Three qubits on a triangle with YY coupling, and one mode with anisotropic coupling

With Pauli matrices X, Y, Z and an untruncated oscillator a, in units of a's quantum,
H = 0.25(Z₁ + Z₂ + Z₃) − 0.25(Y₁Y₂ + Y₁Y₃ + Y₂Y₃) + a†a + [(0.4(X₁ − X₂ + X₃) + 0.2i(Y₁ − Y₂ + Y₃))a† + h.c.].
Bound the ground energy E from below, by sums of squares and by constraints on the ground state's moments.

Bounds are rounded outwards (lower ones down, upper ones up). Gaps and percentages come from the printed numbers, unless stated otherwise.

H is real and commutes with Z₁Z₂Z₃(−1)^(a†a) and the relabelling (3 → 1, 1 → 3). A Ritz state with up to 12 quanta gives E ≤ −1.799052, which is S ≈ 0.799 below the uncoupled level at −1.000. Dropping the square A†A with A = 0.4(X₁ − X₂ + X₃) + 0.2i(Y₁ − Y₂ + Y₃) + a leaves −0.6 + 0.41(Z₁ + Z₂ + Z₃) + 0.32(X₁X₂ − X₁X₃ + X₂X₃) − 0.17(Y₁Y₂ + Y₂Y₃) − 0.33Y₁Y₃, so E ≥ −2.1906, a gap of 0.49 S.

Any other squares A†A may be dropped too, if what remains acts on the qubits alone. Letting A combine a, a† and qubit operators of the same symmetry gives −1.8498, closing 87% of that gap. Further terms in A, the best pair first, with the runners-up in brackets:
X₁X₃a and X₁X₃a†: −1.8217, 94% closed (in their place, the pair with Z₁Z₃a would reach about −1.8288 and that with Z₂a −1.8320).
Z₂a and Z₂a†: −1.8114, 97% closed (in their place, the pair with X₁Z₂X₃a would reach about −1.8114 and that with Y₁Z₂Y₃a −1.8181).
(i(X₁Y₂a + Y₂X₃a)) and (i(X₁Y₂a† + Y₂X₃a†)): −1.8070, 98% closed (in their place, the pair with (X₁X₂a + X₂X₃a) would reach about −1.8074 and that with X₁Z₂X₃a −1.8111).
Y₁Y₃a and Y₁Y₃a†: −1.8058, 98% closed (in their place, the pair with Z₁Z₃a would reach about −1.8058 and that with Y₁Z₂Y₃a −1.8058).
(Z₁a + Z₃a) and (Z₁a† + Z₃a†): −1.79938, 99.9% closed (in their place, the pair with (Y₁Y₂a + Y₂Y₃a) would reach about −1.79938 and that with (Z₁Z₂a + Z₂Z₃a) −1.79938).

Allowing every A that is linear in the oscillator is the same as minimizing ⟨H⟩ over moments of degree 2 with all ⟨A†A⟩ ≥ 0, and gives −1.79938. An eigenstate also has ⟨[H, O]⟩ = 0, which that optimum violates. Of the most violated cases, these four gain most, with shares from unrounded bounds:
[H, Z₁X₂a] = 0.4Z₁ − 0.2(X₁X₂ + Z₁Z₂) − 0.4iY₁X₂ − 0.4Z₁X₂X₃ − 0.2iZ₁X₂Y₃ − Z₁X₂a + 0.5iZ₁Y₂a − 0.5i(X₁X₂Y₃a − Z₁Z₂Y₃a) + 0.4(X₁X₂a² − X₁X₂a†a + Z₁Z₂a² − Z₁Z₂a†a) − 0.8i(Y₁X₂a² + Y₁X₂a†a) has the mean −0.0045. Imposed alone, it closes 4.4% of what is left.
[H, X₁Y₂Y₃a] = −0.2i(X₁Y₂ − X₁Y₃) − 0.4Y₂Y₃ + 0.4i(X₁Y₂Z₃ − X₁Z₂Y₃) + 0.2Z₁Y₂Y₃ + 0.5i(Z₁Y₂a + Z₁Y₃a) − 0.5i(X₁X₂Y₃a + X₁Y₂X₃a − Y₁Y₂Y₃a) − X₁Y₂Y₃a + 0.8i(X₁Y₂Z₃a² + X₁Y₂Z₃a†a − X₁Z₂Y₃a² − X₁Z₂Y₃a†a) − 0.4(Z₁Y₂Y₃a² − Z₁Y₂Y₃a†a) has the mean −0.0042. Imposed alone, it closes 2.4% of what is left.
[H, X₂a] = 0.4 − 0.2Z₂ − 0.4(X₁X₂ + X₂X₃) − 0.2i(Y₁X₂ + X₂Y₃) − X₂a + 0.5iY₂a + 0.5i(Y₁Z₂a + Z₂Y₃a) + 0.4(Z₂a² − Z₂a†a) has the mean −0.0029. Imposed alone, it closes 2.0% of what is left.
[H, X₁Z₃a] = −0.4Z₃ − 0.2(X₁X₃ − Z₁Z₃) − 0.4iX₁Y₃ + 0.4X₁X₂Z₃ + 0.2iX₁Y₂Z₃ − X₁Z₃a + 0.5iY₁Z₃a − 0.5i(X₁Y₂X₃a − Z₁Y₂Z₃a) + 0.4(X₁X₃a² − X₁X₃a†a − Z₁Z₃a² + Z₁Z₃a†a) − 0.8i(X₁Y₃a² + X₁Y₃a†a) has the mean 0.0028. Imposed alone, it closes 1.2% of what is left.
A ground state has ⟨O†[H, O]⟩ ≥ 0 as well, since O cannot lower its energy. One case limits the fourth moment:
O = a²: ⟨0.8(X₁a†²a − X₂a†²a + X₃a†²a) + 0.4i(Y₁a†²a − Y₂a†²a + Y₃a†²a) + 2a†²a²⟩ ≤ 0.

In the table O runs over the products whose commutator fits the degree, and ⟨Oᵢ†[H, Oⱼ]⟩ is a positive matrix. A row keeps the bound from a subset of its constraints if that came out higher.
constraints | moments | lower bound | gap/S | time
degree 2: squares | 67 | −1.79938 | 4.1e-4 | 30 ms
and [H, O] | 67 | −1.79916 | 1.4e-4 | 30 ms
and O†[H, O] | 67 | −1.79916* | 1.4e-4 | 0.2 s
degree 4: squares alone | 161 | −1.79938 | 4.1e-4 | 0.2 s
and O†[H, O] for O = a² | 161 | −1.799134 | 1.0e-4 | 0.1 s
and [H, O] | 161 | −1.799068 | 2.0e-5 | 0.1 s
and O†[H, O] | 161 | −1.799068* | 2.0e-5 | 3 s
*Proved, but the solver was too inaccurate to tell whether these constraints give more.
Squares of degree 4 alone gain nothing, as their quartic terms cannot cancel. The solver's residuals are bounded with the ground state's ‖aᵏψ‖ ≤ 1.8ᵏ, which follows from taking those powers for O. Maximizing ⟨H⟩ under the last row's constraints gives E ≤ −1.79810 with no trial state.

With ⟨H⟩ held below the Ritz bound, the sixth row encloses these moments of the equal mixture of ground states:
moment | first row's optimum (uncertified) | proved
⟨Z₁⟩ | −0.450 | [−0.4496, −0.4494]
⟨Z₂⟩ | −0.431 | [−0.4316, −0.4314]
⟨Y₁Y₂⟩ | 0.207 | [0.2076, 0.2078]
⟨Y₁Y₃⟩ | 0.263 | [0.2634, 0.2636]
⟨X₁a⟩ | −0.814 | [−0.8131, −0.8129]
⟨iY₁a⟩ | 0.214 | [0.2130, 0.2132]
⟨X₂a⟩ | 0.836 | [0.8342, 0.8344]
⟨iY₂a⟩ | −0.094 | [−0.0935, −0.0933]
⟨a²⟩ | 0.882 | [0.8800, 0.8803]